BeB⁸⁺ at a bond length of 1, 4fσ state: a lower bound for an excited state, by cutting at its nodes

An electron moves around two fixed nuclei on the z axis: A, of charge 5, at z = −0.5, and B, of charge 4, at z = 0.5. The boron nucleus is A, not B. The electron's distances are a from A and b from B. In atomic units, without the constant Coulomb energy between A and B,
  H = −∇²/2 + V, with V = −5/a − 4/b.
Use the prolate spheroidal coordinates λ = a + b and μ = a − b, and let p = λ² − μ², so that λ ≥ 1, −1 ≤ μ ≤ 1 and V = 2μ/p − 18λ/p. The eigenfunctions with angular momentum 0 about the axis can be taken to be a function of λ times a function of μ. E is the energy of the one with no nodes in λ and three nodes in μ, named here by its united-atom limit. Numerically, E ≈ −2.72942 (computed). The task is to prove E ≥ −2.74 without a basis set.

On functions of λ and μ, 0.5p(H + 2.74) acts as the sum of
  L = −(λ² − 1)∂²/∂λ² − 2λ∂/∂λ + 1.37λ² − 9λ and
  M = −(1 − μ²)∂²/∂μ² + 2μ∂/∂μ + μ − 1.37μ².
Let F be L's eigenvalue with no nodes, and G be M's with three nodes. If −2.74 is replaced by a higher energy, F + G falls, because p > 0, and it vanishes at E. So the claim is that F + G ≥ 0. Numerically F ≈ −11.2717 and G ≈ 11.3163, so the two lower bounds can afford to lose 0.0446 between them.

To bound an eigenvalue with n nodes, cut the range at any n points. Vanishing there is n conditions, so by the min–max principle the eigenvalue is at least the lowest of the pieces' own lowest eigenvalues, for functions that vanish at the cuts. Nothing is lost if the cuts are at the true nodes. By Barta's inequality, a piece's lowest eigenvalue is at least the infimum of w = Lφ/φ, or Mφ/φ, for any smooth φ that is positive inside it. Take φ to be exp(−S) times a factor that vanishes at the cuts, with separate coefficients in S on each piece. Each round works on one variable, and first tries moving its cuts, if any are free to move. If there are none, or that wins back too little of the loss, it adds a term instead. The terms to try are drawn at random from a short list, with some constants sized from the computed mean of λ. They are judged by the total over the pieces, since moving the cuts can share out a gain. Optimized values are only computed. The losses come from the printed numbers, as does the final percentage, which is rounded up.

λ needs no cut.
On λ ≥ 1, with φ = exp(−αλ),
  w = −α²(λ² − 1) + (2α − 9)λ + 1.37λ².
The best choice is α ≈ 0.333, for which inf w ≈ −13.68.

First cut μ at the nodes of the united atom's spherical harmonic, μ = −0.77, 0 and 0.77.
On −1 ≤ μ ≤ −0.77, with φ = (−0.77 − μ) exp(−αμ),
  w = −α²(1 − μ²) + (1 − 2α)μ − 1.37μ² − 2α(1 − μ²)/(−0.77 − μ) − 2μ/(−0.77 − μ).
The best choice is α ≈ 1.62, for which inf w ≈ 9.43.
On −0.77 ≤ μ ≤ 0, with φ = −μ(0.77 + μ) exp(−αμ),
  w = −α²(1 − μ²) + (1 − 2α)μ − 1.37μ² + (−2 + 1.54μ + 6μ²)/(μ(0.77 + μ)) − 2α(1 − μ²)(−0.77 − 2μ)/(μ(0.77 + μ)).
The best choice is α ≈ 0.854, for which inf w ≈ 10.93.
On 0 ≤ μ ≤ 0.77, with φ = μ(0.77 − μ) exp(−αμ),
  w = −α²(1 − μ²) + (1 − 2α)μ − 1.37μ² − (−2 − 1.54μ + 6μ²)/(μ(0.77 − μ)) + 2α(1 − μ²)(0.77 − 2μ)/(μ(0.77 − μ)).
The best choice is α ≈ −0.782, for which inf w ≈ 11.75.
On 0.77 ≤ μ ≤ 1, with φ = (μ − 0.77) exp(−αμ),
  w = −α²(1 − μ²) + (1 − 2α)μ − 1.37μ² + 2α(1 − μ²)/(μ − 0.77) + 2μ/(μ − 0.77).
The best choice is α ≈ −1.57, for which inf w ≈ 11.30.

Round 1. The bounds lose 2.4 on F and 1.9 on G, so work on F. The best S is about 0.3λ, for which w is −7.6, −10.1, −13.3, −7.9 and 56.8 at λ = 1.1, 1.6, 2.7, 5.4 and 10.7. Try another term in S:
  term | inf w
  1/(3 + λ) | −11.594
  λ³ | not tried, as it would send w to −∞ for large λ
  ln(3 + λ) | −12.429
  1/(1 + λ) | −11.401
Keep 1/(1 + λ), so that S = αλ + β/(1 + λ).

Round 2. The bounds lose 0.13 on F and 1.9 on G, so work on G. The lowest piece is −1 ≤ μ ≤ −0.77. A piece's level rises as it shrinks, so adjust the cuts numerically, towards equal bounds. Rounded, the new cuts are at μ = −0.796, −0.042 and 0.764, and inf w on the pieces is 10.99, 10.98, 10.96 and 10.99.

Round 3. The bounds lose 0.13 on F and 0.36 on G, so work on G. An attempt to move the cuts gains little. The piece whose bound is furthest below its own computed level is −0.042 ≤ μ ≤ 0.764, where the best S is about −0.72μ, for which w is 29.41, 11.93, 10.96, 11.25 and 12.75 at μ = 0, 0.18, 0.36, 0.54 and 0.7. Try another term in S:
  term | inf w on each piece
  μ⁶ | 11.109, 11.032, 10.998, 11.102
  1/(2 − μ) | 11.136, 11.387, 11.154, 11.110
  μ² | 11.130, 11.288, 11.290, 11.126
  μ³ | 11.125, 11.172, 11.146, 11.119
Keep μ², which has the highest total, so that S = αμ + βμ².

Round 4. The bounds lose 0.13 on F and 0.19 on G, so work on G. The lowest piece is 0.764 ≤ μ ≤ 1. A piece's level rises as it shrinks, so adjust the cuts numerically, towards equal bounds. Rounded, the new cuts are at μ = −0.7972, −0.0419 and 0.7656, and inf w on the pieces is 11.213, 11.208, 11.211 and 11.209.

Round 5. The bounds lose 0.13 on F and 0.11 on G, so work on F. The best S is about 0.8405λ + 9.3/(1 + λ), for which w is −10.95, −11.40, −11.30, −10.62 and 10.67 at λ = 1.1, 1.6, 2.7, 5.4 and 10.7. Try another term in S:
  term | inf w
  1/λ | −11.3853
  ln(3 + λ) | −11.3302
  ln(λ) | −11.3000
Keep ln(λ), so that S = αλ + β/(1 + λ) + γ ln(λ).

Round 6. The bounds lose 0.028 on F and 0.11 on G, so work on G. An attempt to move the cuts gains little. The piece whose bound is furthest below its own computed level is −0.0419 ≤ μ ≤ 0.7656, where the best S is about −0.918μ + 0.2μ², for which w is 20.48, 11.45, 11.23, 11.39 and 11.46 at μ = 0, 0.18, 0.36, 0.54 and 0.7. Try another term in S:
  term | inf w on each piece
  μ⁴ | 11.225, 11.328, 11.354, 11.221
  μ⁶ | 11.224, 11.305, 11.322, 11.220
  1/(2 + μ) | 11.224, 11.326, 11.393, 11.222
  ln(2 + μ) | 11.224, 11.330, 11.389, 11.222
  μ³ | 11.225, 11.343, 11.377, 11.221
Keep μ³, which has the highest total, so that S = αμ + βμ² + γμ³.

Round 7. The bounds lose 0.028 on F and 0.095 on G, so work on G. The lowest piece is 0.7656 ≤ μ ≤ 1. A piece's level rises as it shrinks, so adjust the cuts numerically, towards equal bounds. Rounded, the new cuts are at μ = −0.79832, −0.04241 and 0.76715, and inf w on the pieces is 11.3031, 11.3026, 11.3028 and 11.3029.

Round 8. The bounds lose 0.028 on F and 0.014 on G, so work on F. The best S is about 1.15278λ − 0.14/(1 + λ) − 2.67 ln(λ), for which w is −10.844, −11.258, −11.294, −11.287 and −10.272 at λ = 1.1, 1.6, 2.7, 5.4 and 10.7. Try another term in S:
  term | inf w
  ln(1 + λ) | −11.2864
  1/(3 + λ) | −11.2927
  λ² | not tried, as it would send w to −∞ for large λ
  ln(3 + λ) | −11.2807
Keep ln(3 + λ), so that S = αλ + β/(1 + λ) + γ ln(λ) + δ ln(3 + λ).

The bounds are now about −11.2807 and 11.3026, whose sum is safely positive. So it is enough to prove F ≥ −11.29 and G ≥ 11.29. On each piece, try subsets of the terms, and keep the fewest that leave room for rounding. Round their coefficients one at a time, optimizing the rest again. With these rounded coefficients, each piece's inequality is one for a polynomial on an interval, and is proved by Bernstein subdivision:
  λ ≥ 1: φ = exp(−S) with S = 1.169λ − 5.86/(1 + λ) − 4.8 ln(λ) + 2 ln(3 + λ) gives w ≥ −11.29
  −1 ≤ μ ≤ −0.79832: φ = (−0.79832 − μ) exp(−S) with S = 4.58μ + 2.1μ² + 0.5μ³ gives w ≥ 11.29
  −0.79832 ≤ μ ≤ −0.04241: φ = (0.79832 + μ)(−0.04241 − μ) exp(−S) with S = 1.367μ + 0.53μ² + 0.2μ³ gives w ≥ 11.29
  −0.04241 ≤ μ ≤ 0.76715: φ = (0.76715 − μ)(0.04241 + μ) exp(−S) with S = −1.073μ + 0.5μ² − 0.2μ³ gives w ≥ 11.29
  0.76715 ≤ μ ≤ 1: φ = (μ − 0.76715) exp(−S) with S = −3.8μ + 1.73μ² − 0.4μ³ gives w ≥ 11.29
Hence F + G ≥ 0, and E ≥ −2.74, which is within 0.39% of the computed E.